Two-sided bounds on the ionization energies of bismuthine

Bismuthine, BiH₃, has three equal bonds from Bi, spaced evenly about the z axis at the polar angle ∠HBiz, one of them in the yz plane. It has Bi–H = 1.81 Å and ∠HBiz = 55°. Ĥ is the Coulomb Hamiltonian of 8 electrons (18 more are frozen) in 8 orbitals: 4a₁² 4e⁴ 5a₁² of Hartree–Fock (RHF) in def2-TZVP (whose core potential replaces a further 60 electrons, not counted in the labels), and the span of their 4 most occupied MP2 natural virtuals. Its rounded integrals define a finite-basis problem, not the continuum one. Energies are in eV, with totals counted from E(RHF) = −215.263 Eh. The Fock levels are 4a₁ −21.12, 4e −11.83, 5a₁ −9.98, 5e 6.26, 6a₁ 9.65 and 7a₁ 12.40. Percentages are uncertified weights of vectors in excitations i → a of the RHF determinant (only the largest are listed).

ψ is the lowest of 924 ¹A′ states (in Cs). Bound the vertical ionization energies I₁ ≤ I₂ ≤ …, counted within each symmetry, to ²A′ and ²A″ states of BiH₃⁺ in the same orbitals, with trial spaces of up to n + 1 holes and n particles (1h, 2h1p, …) and sharp floors under higher levels. Bounds are rounded outwards. Widths are taken from the printed bounds; other table entries, intermediate steps and diagnostics use unrounded values.

As exceptions, the intervals for I + ε and comparisons between bounds come from the printed numbers. In the tables, the Ritz value θ₁ is an upper bound, and so is rounded up.

A converged Temple bound fixes ψ's energy at −1.6660. Counted from there, Ritz values θ_j are upper bounds on I_j. Let W be the Gram matrix of their residuals, with W₁₁ = σ₁². Let β_m be level m + 1, rounded down after an untimed diagonalization and proved by a Cholesky factorization, so that I_(m+1) ≥ β_m. If θ_m < β_m, the eigenvalues of the m×m matrix θ_j δ_jk − W_jk/√((β_m − θ_j)(β_m − θ_k)) are lower bounds on I₁ to I_m (Lehmann; Temple for m = 1).

²A′ has 1204 states, beginning with 92% 5a₁ hole, 88% 4e hole, 52% 4e 5a₁ → 5e and 56% 5a₁² → 5e, and β₁ = 11.22, β₂ = 17.35 and β₃ = 17.76. The bare 5a₁ hole has θ = 9.976 + 1.666, and 31% of its variance is from 2h1p terms; its largest part is 21% 4e² 5a₁ → 5e². At 3h2p, θ₁ = 9.799, θ₂ = 11.357, W₁₁ = 4.089, W₂₂ = 5.179 and |W₁₂| = 0. Temple gives I₁ ≥ 9.799 − 4.089/(11.22 − 9.799) ≈ 6.92. For m = 2 the diagonal is 9.799 − 4.089/7.551 = 9.26 and 11.357 − 5.179/5.993 = 10.49, so I₁ ≥ 9.25 and I₂ ≥ 10.49.
space | size | ms | θ₁ | σ₁ | I₁ ≥ (m = 1) | I₁ ≥ (m = 2) | I₁ ≥ (m = 3) | I₂ without β₁
1h | 3 | 3 | 11.65 | 6.78 | – | 0.90 | – | [3.58, 13.50]
2h1p | 39 | 2 | 10.94 | 5.66 | −101 | 5.71 | – | [5.94, 12.46]
3h2p | 215 | 4 | 9.80 | 2.02 | 6.92 | 9.25 | – | [10.49, 11.36]
4h3p | 602 | 27 | 9.74 | 1.25 | 8.68 | 9.53 | 9.54 | [11.03, 11.26]
5h4p | 989 | 110 | 9.7084 | 0.280 | 9.6564 | 9.6980 | 9.6984 | [11.211, 11.228]
6h5p | 1165 | 210 | 9.7074 | 0.103 | 9.7002 | 9.7059 | 9.7060 | [11.2251, 11.2264]
At 2h1p, m = 2 is 21 times as tight as Temple.

²A″ has 1148 states, beginning with 88% 4e hole, 56% 5a₁² → 5e, 56% 4e 5a₁ → 5e and 39% 4e² → 5e, and β₁ = 17.76, β₂ = 18.53 and β₃ = 18.85. The bare 4e hole has θ = 11.830 + 1.666, and 34% of its variance is from 2h1p terms; its largest part is 9.7% 4e³ → 5e². At 2h1p, Temple gives I₁ ≥ 12.453 − 5.742²/(17.76 − 12.453) > 6.23.
space | size | ms | θ₁ | σ₁ | I₁ ≥ (m = 1) | I₁ ≥ (m = 2) | I₁ ≥ (m = 3)
1h | 1 | 1 | 13.50 | 6.97 | 2.11 | – | –
2h1p | 29 | 2 | 12.46 | 5.74 | 6.23 | – | –
3h2p | 197 | 4 | 11.36 | 2.28 | 10.54 | −209 | –
4h3p | 574 | 22 | 11.26 | 1.20 | 11.03 | 11.05 | 8.42
5h4p | 951 | 96 | 11.228 | 0.332 | 11.211 | 11.212 | 11.213
6h5p | 1119 | 150 | 11.2264 | 0.0867 | 11.2251 | 11.2253 | 11.2253
At 3h2p, m = 2 is 270 times looser than Temple.

The best bounds, including those from β, compare with Koopmans' theorem (ε is the Fock level, as rounded) as follows, for the distinct tabulated levels enclosed to within 2 eV:
state | largest part | I | width/I | Koopmans' −ε | I + ε
1 ²A′ | 92% 5a₁ hole | [9.7060, 9.7074] | 0.014% | 9.98 | [−0.2740, −0.2726]
2 ²A′ | 88% 4e hole | [11.2251, 11.2264] | 0.012% | 11.83 | [−0.6049, −0.6036]